Weighted clusters for a compass-type model on the J₁–J₂ simple cubic lattice, K = (1, 1, 0.4)

Spins 1/2 with Pauli matrices σ = (X, Y, Z) sit on the infinite J₁–J₂ simple cubic lattice. Its 3D cell has one site (A), and A(1,0,0) is A shifted by (1,0,0) cells. Each cell's nine bonds form three symmetry classes:
class 1, K₁ = 1: x-bonds A–A(1,0,0), A–A(0,1,0), A–A(0,0,1) (first neighbours, making a connected net)
class 2, K₂ = 1: y-bonds A–A(1,1,0), A–A(1,0,1), A–A(0,1,−1) (second neighbours, making sheets)
class 3, K₃ = 0.4: x-bonds A–A(1,−1,0), A–A(1,0,−1), A–A(0,1,1) (second neighbours, making separate nets)
H = Σ K σᵞᵢσᵞⱼ counts each bond once. Here γ is the bond's own axis. Bound the ground-state energy per site, e.

Bounds are rounded outwards (lower ones down, upper ones up), and a tiny safety margin can shift even round values. Unless stated otherwise, gaps and percentages come from the printed numbers.

Let k₁, k₂, k₃ be the means of ⟨σᵞσᵞ⟩ over each class. Then e = 3k₁ + 3k₂ + 1.2 k₃. A site's half of its bonds splits by axis into anticommuting sums, with norms (4.2, 3) at A. Their squares add, so e ≥ −√(4.2² + 3²) ≥ −5.1614.

Any state bounds e from above. These repeat a unit along the given cell vectors, perhaps with commuting or disjoint gates on top, so that interval arithmetic can evaluate them on the infinite lattice.
optimized unit | repeated by | e ≤
two unentangled spins | (1,1,0) (1,0,1) (0,1,1) | −1.8 + 10⁻⁶
two spins with 18 commuting gates exp(−iθSᶻSᶻ), one a bond, in local axes | (1,1,0) (1,0,1) (0,1,1) | −1.9606
one 16-site cluster | (2,1,−1) (1,−2,1) (0,2,2) | −1.8823
one 16-site cluster joined by four 4-site gates | (2,1,−1) (1,−2,1) (0,2,2) | −1.9257

For Anderson's cluster bound, spread one cell's total couplings, 3 for k₁, 3 for k₂ and 1.2 for k₃, over the matching terms in a cluster, to make an operator W. Averaged over its symmetry copies, ⟨W⟩ = e in the ground state, so e ≥ λ for its lowest eigenvalue λ. The weights can be tuned, and other terms added with weights that cancel over equivalent places, since neither changes that average. These are five of 38 clusters tried with tuned weights, each the best trade-off of bound and simplicity in its size range, except III, picked as a weaker contrast:
I, a tetrahedron with two of its 36 neighbours: A, A(1,0,0), A(0,0,1), A(1,0,1), A(1,1,0), A(0,−1,1)
II, a triangle with five of its 32 neighbours: A, A(1,0,0), A(0,0,1), A(1,0,1), A(0,1,0), A(0,−1,0), A(1,1,0), A(0,−1,1)
III, a tetrahedron with four of its 37 neighbours: A, A(1,0,0), A(0,−1,0), A(0,0,−1), A(1,−1,−1), A(1,−1,0), A(1,0,−1), A(0,−1,−1)
IV, a tetrahedron with six of its 36 neighbours: A, A(1,0,0), A(0,0,1), A(1,0,1), A(1,1,0), A(0,−1,1), A(0,1,0), A(0,−1,0), A(1,1,1), A(1,−1,1)
V, A with twelve of its 18 neighbours: A, A(1,0,0), A(−1,0,0), A(0,1,0), A(0,−1,0), A(0,0,1), A(0,0,−1), A(1,1,0), A(−1,−1,0), A(1,0,1), A(−1,0,−1), A(0,1,−1), A(0,−1,1)

The table has certified lower bounds on e, with the number of free weights in brackets. The gap is from a row's best bound to the best trial state's energy, relative to that energy's magnitude, 1.9606.
cluster | sites | bonds by class | equal weights | tuned weights | added pair terms | added four-site terms | gap | seconds
I | 6 | 6+5+1 | −3.2001 | −2.2491 (2) | −2.2258 (6) | −2.2229 (12) | 13% | 0.4
II | 8 | 10+7+3 | −2.9052 | −2.1987 (8) | −2.1874 (27) | not run | 12% | 0.6
III | 8 | 12+6+6 | −2.2566 | −2.2436 (1) | −2.2436 (3) | −2.2436 (6) | 14% | 0.7
IV | 10 | 14+11+5 | −2.4350 | −2.1768 (7) | −2.1569 (24) | not run | 10% | 1
V | 13 | 18+18+6 | −2.3241 | −2.0969 (3) | −2.0697 (9) | not run | 5.6% | 11
On V, tuned weights close 63% of the gap from −2.3241 and added pair terms 7.5%.

Number the sites of V from 1 to 13. Each row's terms share its weight evenly.
for | terms | equal weight | mean in a ground state of that W | tuned weight
k₁ | 1–2, 1–3, 1–4, 1–5, 1–6, 1–7 | 1 | −0.072 | 1.314
k₁ | 2–8, 2–10, 3–9, 3–11, 4–8, 4–12, 5–9, 5–13, 6–10, 6–13, 7–11, 7–12 | 2 | −0.054 | 1.686
k₂ | 1–8, 1–9, 1–10, 1–11, 1–12, 1–13 | 1 | −0.005 | 1.702
k₂ | 2–5, 2–7, 3–4, 3–6, 4–6, 5–7 | 1 | −0.202 | 0.464
k₂ | 8–10, 8–12, 9–11, 9–13, 10–13, 11–12 | 1 | −0.964 | 0.834
k₃ | 2–4, 2–6, 3–5, 3–7, 4–7, 5–6 | 1.2 | −0.811 | 1.2
Equal weights let k₂ be −0.964 on 8–10 but −0.005 on the equivalent 1–8. Tuning gives these two terms the weights 0.14 and 0.28, and both means become −0.226 in a mixture of the tuned W's lowest states. With these rounded weights, interval Cholesky factorization proves W ≥ −2.0975, so e ≥ −2.0975. The table's −2.0969 comes from a separate certificate, with the weights tuned to seven decimals.

That optimum still tells apart operators that the lattice makes equivalent. Added terms equalize the sets (a) and (b) in turn, each the best of up to four tried, using four of the six further free weights.
set | added terms | mean just before its turn | weight
(a) | Z₁Z₈, Z₁Z₁₀, Z₁Z₁₂, Z₁Z₉, Z₁Z₁₁, Z₁Z₁₃ | 0.167 | −0.198
(a) | Z₃Z₄, Z₃Z₆, Z₂Z₅, Z₅Z₇, Z₄Z₆, Z₂Z₇ | 0.340 | 0.1
(a) | Z₉Z₁₁, Z₉Z₁₃, Z₈Z₁₀, Z₁₁Z₁₂, Z₈Z₁₂, Z₁₀Z₁₃ | 0.133 | 0.098
(b) | X₁X₈, X₁X₁₀, X₁X₁₂, X₁X₉, X₁X₁₁, X₁X₁₃ | 0.653 | 0.032
(b) | X₃X₄, X₃X₆, X₂X₅, X₅X₇, X₄X₆, X₂X₇ | 0.712 | 0.065
(b) | X₉X₁₁, X₉X₁₃, X₈X₁₀, X₁₁X₁₂, X₈X₁₂, X₁₀X₁₃ | 0.634 | −0.097
The six earlier weights are now 1.507, 1.493, 1.729, 0.447, 0.824, 1.2. With this rounding, W ≥ −2.0701, so e ≥ −2.0701, a gain of 0.0274. With unrounded weights, the two steps bring 89% and 11% of the gain. The table's −2.0697 comes from a separate certificate, with all nine free weights tuned to seven decimals.

The best lower bound is the table's entry for V with added pair terms, whose certificate isn't printed. So −2.0697 ≤ e ≤ −1.9606, which is 0.1606 to 0.2697 below the unentangled state's −1.8.
uncertified mean | optimum of cluster V | best trial state | difference × coefficient in e
k₁ | −0.6051 | −0.9321 | −0.9810
k₂ | −0.2133 | −0.0943 | 0.3570
k₃ | 0.3213 | 0.9321 | 0.7330
The last column adds up to 0.1090, which differs from cluster V's gap of 0.1091 owing to rounding.

Retuning cluster IV, without added terms, at other values of K₂ gives these bounds, beside its uncertified means:
K₂ | e ≥ | k₁ | k₂ | k₃
0.25 | −1.8265 | −0.99 | −0.07 | 0.99
0.5 | −1.9018 | −0.95 | −0.13 | 0.95
0.75 | −2.0202 | −0.89 | −0.18 | 0.89
1.25 | −2.3728 | −0.56 | −0.27 | 0.26
1.5 | −2.5809 | −0.52 | −0.28 | 0.21
2 | −3.0183 | −0.46 | −0.30 | 0.12
Used as a trial state at another K₂, the original ground state has energy e + (3k₂)(K₂ − 1), which can't be below that row's bound. Since e ≤ −1.9606, K₂ = 2 gives k₂ ≥ (−3.0183 + 1.9606)/3 ≥ −0.353 and K₂ = 0.25 gives k₂ ≤ (−1.8265 + 1.9606)/(−2.25) ≤ −0.059.